²¹F in the d5/2–s1/2–d3/2 shell model with a contact force, spin 9/2

²¹F is modelled as one proton and four neutrons outside an inert ¹⁶O core, in the finite basis of the orbits 0d5/2, 1s1/2 and 0d3/2 at ε = 0, 0.9 and 5.1 MeV. They interact only through the contact force −C b³ δ(r₁ − r₂), for oscillator orbitals of length b, with C = 80 MeV. Bound E, the lowest of the 120 levels with spin I = 9/2.

Bounds are rounded outwards (lower ones down, upper ones up). Gaps come from the printed numbers.

Diagonal elements of the interaction V, in MeV:
d5/2–d5/2, J = 0…5: −4.00, −2.17, −0.91, −1.22, −0.38, −1.90
d5/2–s1/2, J = 2, 3: −0.63, −1.59 (T = 0) and −0.95, 0 (T = 1)
d5/2–d3/2, J = 1…4: −4.80, −1.90, −0.99, −1.90 (T = 0) and 0, −0.46, 0, −1.52 (T = 1)
s1/2–s1/2, J = 0, 1: −3.25, −3.25
s1/2–d3/2, J = 1, 2: −1.59, −0.95 (T = 0) and 0, −0.63 (T = 1)
d3/2–d3/2, J = 0…3: −2.67, −1.60, −0.53, −1.60
Between J = 0 pairs in d5/2, s1/2, d3/2, V ≈ [−4.00, −1.37, −3.27; −1.37, −3.25, −1.12; −3.27, −1.12, −2.67].

Average over all determinants of protons (d5/2)¹, neutrons (d5/2)⁴. Pair counts times means of the unrounded V, isospin 0 then 1, are (7/3)·(−1.714) + (23/3)·(−0.800) for d5/2–d5/2. With Σε = 0, this centroid, taken without regard to spin, is −10.13.

H is the sum over 10 pairs of V + (ε₁ + ε₂)/4, whose lowest eigenvalues, with their (J, T), are at least −6.656 (0, 1), −6.557 (1, 0), −2.633 (3, 0) and −2.284 (2, 1). So E ≥ 10·(−6.656) ≥ −66.56. By Sasaki's bound one pair state holds at most (5 − 1)/2 = 2 pairs, so filling the multiplets gives E ≥ 6·(−6.656) + 4·(−6.557) ≥ −66.17.

Minimizing ⟨H⟩ over two-body density matrices that obey necessary conditions gives a lower bound. Coupled to good angular momentum, the matrix has 63 entries, with ⟨I²⟩ = 99/4 (which fixes the spin only on average) and ⟨T²⟩ ≥ 15/4. D, Q and G require ⟨O†O⟩ ≥ 0 for O = aa, a†a† and a†a, and T1 and T2 require ⟨O†O + OO†⟩ ≥ 0 for a†a†a† and a†a†a, in blocks labelled by the rank and isospin of O. Where a row's optimum clearly violates a block not yet imposed, one is named. The last row gives up isospin averaging, to fix exactly Z = 1 valence proton.
conditions | blocks, largest size | E ≥ | gap | violated eigenvalue | time
D | 10, 5 | −41.61 | 632% | G(1, 0): −1.2 | 20 ms
DQ | 20, 5 | −41.61 | 632% | G(1, 0): −1.2 | 30 ms
DG | 22, 8 | −21.39 | 162% | T2(1/2, 1/2): −0.10 | 60 ms
DQG | 32, 8 | −21.39 | 162% | T2(1/2, 1/2): −0.10 | 90 ms
+T1 | 45, 22 | −21.39 | 162% | T2(1/2, 1/2): −0.10 | 0.2 s
+T2 | 60, 66 | −19.33 | 114% | – | 0.9 s
+sharp Z | 64, 130 | −16.67 | 52% | – | 17 s
From above, diagonalization (243 states, 10 ms) gives −14.43. So −16.67 ≤ E ≤ −14.43 MeV, with the lower bound from the +sharp Z row, whose own certificate isn't printed. Gaps to that upper bound are shares of 4.30 MeV, the trial state's gain below the centroid.

In the trial state, the DQG certificate's squares make up its gap of 6.96 MeV (G 61%, D 39%). Of its 12 G blocks, these matter most. Listed, from unrounded values, are the lowest eigenvalue at the DQ optimum, the MeV lost if the block is dropped, its squares' value in the trial state, and the main transitions in its leading square.
block | eigenvalue | loss | value | transitions
(1, 0) | −1.16 | 6.4 | 1.32 | 53% d3/2→d5/2, 19% d3/2→d3/2, 15% s1/2→s1/2
(3, 0) | −0.37 | 3.4 | 1.93 | 42% d3/2→d3/2, 32% d5/2→d5/2, 23% d3/2→d5/2
(2, 0) | −0.43 | 2.4 | 1.01 | 44% d3/2→s1/2, 32% s1/2→d5/2, 17% d5/2→s1/2

The orbits' occupations (uncertified), and the number of pairs in the fullest J = 0 isotriplet:
optimum | d5/2 | s1/2 | d3/2 | pairs
DQ | 2.58 | 1.54 | 0.87 | 5.96
DQG | 3.46 | 0.99 | 0.55 | 1.09
+T1 | 3.46 | 0.99 | 0.55 | 1.09
+T2 | 3.50 | 0.89 | 0.61 | 1.18
diagonalization | 4.23 | 0.50 | 0.27 | 0.65

With ⟨H⟩ ≤ −14.42 (just above the upper bound) added, the last rung proves that the lowest state has, on average, 2.23 to 4.92 nucleons in d5/2, 0.00 to 2.36 in s1/2 and 0.00 to 1.34 in d3/2. So d5/2 holds at least 0.08 fewer than the 5 of simple filling.